Confining the equilibrium size of ¹A₁ in two electrons on three charges 3/4 (isosceles triangle with apex angle 75°)

Two electrons move in the continuum around fixed point charges: X(1) and X(3) are each a distance R from X(2), at an angle of 75°. In atomic units Ĥ = h₁ + h₂ + 1/r₁₂ + C/R, with h = −∇²/2 − (3/4)/r_X(1) − (3/4)/r_X(2) − (3/4)/r_X(3). Here C/R is the centres' exact repulsion, so C is 2·(9/16)/1 + (9/16)/1.218 ≈ 1.587. The point group is C2v, with X(1) at (0, 0.61, −0.26)R, X(2) at (0, 0, 0.53)R and X(3) at (0, −0.61, −0.26)R. E(R) is the lowest level in ¹A₁ (totally symmetric). Where is its minimum, with the shape held fixed?

Bounds are rounded outwards (lower ones down, upper ones up), C is rounded down in the bound for small R, and each chord's constant term comes from its rounded slope. Gaps and percentages come from the printed numbers, and the gaps are rounded up.

At each size, h is replaced by certified lower bounds on its levels, and 1/r₁₂ by the smaller (Q r₁₂ Q)⁻¹ on a set Q of orbital pairs. That is Bazley's lower bound on E, and it also gives a ρ below the next level. A normalized ψ of K correlated Gaussians gives the upper bound λ, with residual r = (Ĥ − λ)ψ. For a shift c that makes Ĥ + c positive, (Ĥ − E)(Ĥ − ρ)/(Ĥ + c) ≥ 0. This weighted form of Temple's inequality puts E within the gap μ(ρ + c)/(ρ − λ) of λ, for a certified μ ≥ ⟨r|(Ĥ + c)⁻¹|r⟩, rounded up far enough to cover the rounding of λ. An uncertified scan with a small basis locates the well and guides the choice of sizes. At R = 1.58, where ρ = −0.458 and c = 2.876:

K | λ | weighted gap
8 | −0.9159 | 0.00872·2.418/0.4579 ≤ 0.0461
16 | −0.91939 | 0.00182·2.418/0.46139 ≤ 0.00954
32 | −0.92003 | 0.000305·2.418/0.46203 ≤ 0.00160
64 | −0.920143 | 3.37×10⁻⁵·2.418/0.462143 ≤ 0.000177
128 | −0.9201549 | 3.70×10⁻⁶·2.418/0.4621549 ≤ 0.0000194
256 | −0.92015615 | 5.00×10⁻⁷·2.418/0.46215615 ≤ 0.00000262

The well's lowest upper bound is U = −0.92015615, at R = 1.58. Other sizes, each with its own c, can do with fewer Gaussians where they lie well above that:

R | Bazley | ρ | K | λ | weighted gap | best lower bound L | seconds
0.8 | −0.6637 | 0.033 | 8 | −0.6328 | 0.00996·3.75/0.6658 ≤ 0.0561 | −0.6637 | 6.0
1.3 | −0.9259 | −0.376 | 32 | −0.90285 | 0.000283·2.724/0.52685 ≤ 0.00147 | −0.90432 | 7.3
1.5 | −0.9397 | −0.440 | 128 | −0.9191214 | 3.79×10⁻⁶·2.502/0.4791214 ≤ 0.0000198 | −0.9191412 | 21
1.555 | −0.9397 | −0.453 | 256 | −0.92008457 | 4.55×10⁻⁷·2.447/0.46708457 ≤ 0.00000239 | −0.92008696 | 70
1.569 | −0.9393 | −0.456 | 256 | −0.92015083 | 5.22×10⁻⁷·2.433/0.46415083 ≤ 0.00000274 | −0.92015357 | 61
1.58 | −0.9393 | −0.458 | 256 | −0.92015615 | 5.00×10⁻⁷·2.418/0.46215615 ≤ 0.00000262 | −0.92015877 | 58
1.583 | −0.9392 | −0.459 | 256 | −0.92015067 | 4.82×10⁻⁷·2.419/0.46115067 ≤ 0.00000253 | −0.92015320 | 62
1.599 | −0.9390 | −0.462 | 256 | −0.92007273 | 5.05×10⁻⁷·2.406/0.45807273 ≤ 0.00000266 | −0.92007539 | 59
1.67 | −0.9374 | −0.475 | 128 | −0.9188230 | 4.09×10⁻⁶·2.335/0.4438230 ≤ 0.0000216 | −0.9188446 | 18
2 | −0.9143 | −0.515 | 32 | −0.89995 | 0.000357·1.842/0.38495 ≤ 0.00171 | −0.90166 | 6.4
3.6 | −0.7651 | −0.565 | 8 | −0.7554 | 0.0108·1.365/0.1904 ≤ 0.0775 | −0.7651 | 5.0
7.5 | −0.6177 | −0.596 | 8 | −0.6115 | 0.00780·1.323/0.0155 ≤ 0.6658 | −0.6177 | 5.5
16 | −0.5834 | −0.582 | 8 | −0.58267 | 0.000378·1.449/0.00067 ≤ 0.81750 | −0.5834 | 5.2

Scaling lengths by R turns R²Ĥ into a kinetic energy plus R times a fixed potential, so R²E is concave and lies above its chords. Between sizes a and b, R²(E − U) is therefore at least its own chord less |U|(R − a)(b − R). Give each size with L > U the reach w = R√((L − U)/|U|), rounded down. By Cauchy–Schwarz, E stays above U between two sizes whose reaches add up to more than the step between them:

R | L − U | w | w + next w, against the step
0.8 | 0.25645615 | 0.422 | 0.592 > 0.5
1.3 | 0.01583615 | 0.17 | 0.2198 > 0.2
1.5 | 0.00101495 | 0.0498 | 0.0632 > 0.055
1.555 | 0.00006919 | 0.0134 | 0.01602 > 0.014
1.569 | 0.00000258 | 0.00262 | —
1.58 | −0.00000262 | no reach | —
1.583 | 0.00000295 | 0.00283 | 0.01773 > 0.016
1.599 | 0.00008076 | 0.0149 | 0.0779 > 0.071
1.67 | 0.00131155 | 0.063 | 0.346 > 0.33
2 | 0.01849615 | 0.283 | 1.753 > 1.6
3.6 | 0.15505615 | 1.47 | 5.76 > 3.9
7.5 | 0.30245615 | 4.29 | 13.96 > 8.5
16 | 0.33675615 | 9.67 | —

For small R, uniting the centres and dropping the electrons' repulsion (1s², charge 9/4) gives E ≥ −5.0625 + 1.587/R, which is at least 0.22 up to R = 0.3. Its reach there is 0.333, and 0.755 > 0.5 joins it to R = 0.8. For large R, the lowest level of h is above −0.3758 at R = 16 and never falls on stretching (Lieb and Simon), so from there on E ≥ −0.7516 > U. Over all R, then, E is lowest between R = 1.569 and 1.583 (±0.44%). The chords there, rounded down to R²E ≥ 2.28293070 − 2.89874371R and 2.29409479 − 2.90580959R, keep E above −0.9201676 and −0.9201588, so that minimum is in [−0.9201676, −0.92015615]. The minimum is between 0.35765615 and 0.3576676 below separated centres with one 1s electron on a charge 3/4 and one 1s electron on another charge 3/4 (−9/32 − 9/32 = −0.5625), a depth known to ±0.0016%. Other ways of breaking up, or of changing shape, may lie lower. Bazley's bounds alone first exceed U at R = 0.8 and 2, going outwards.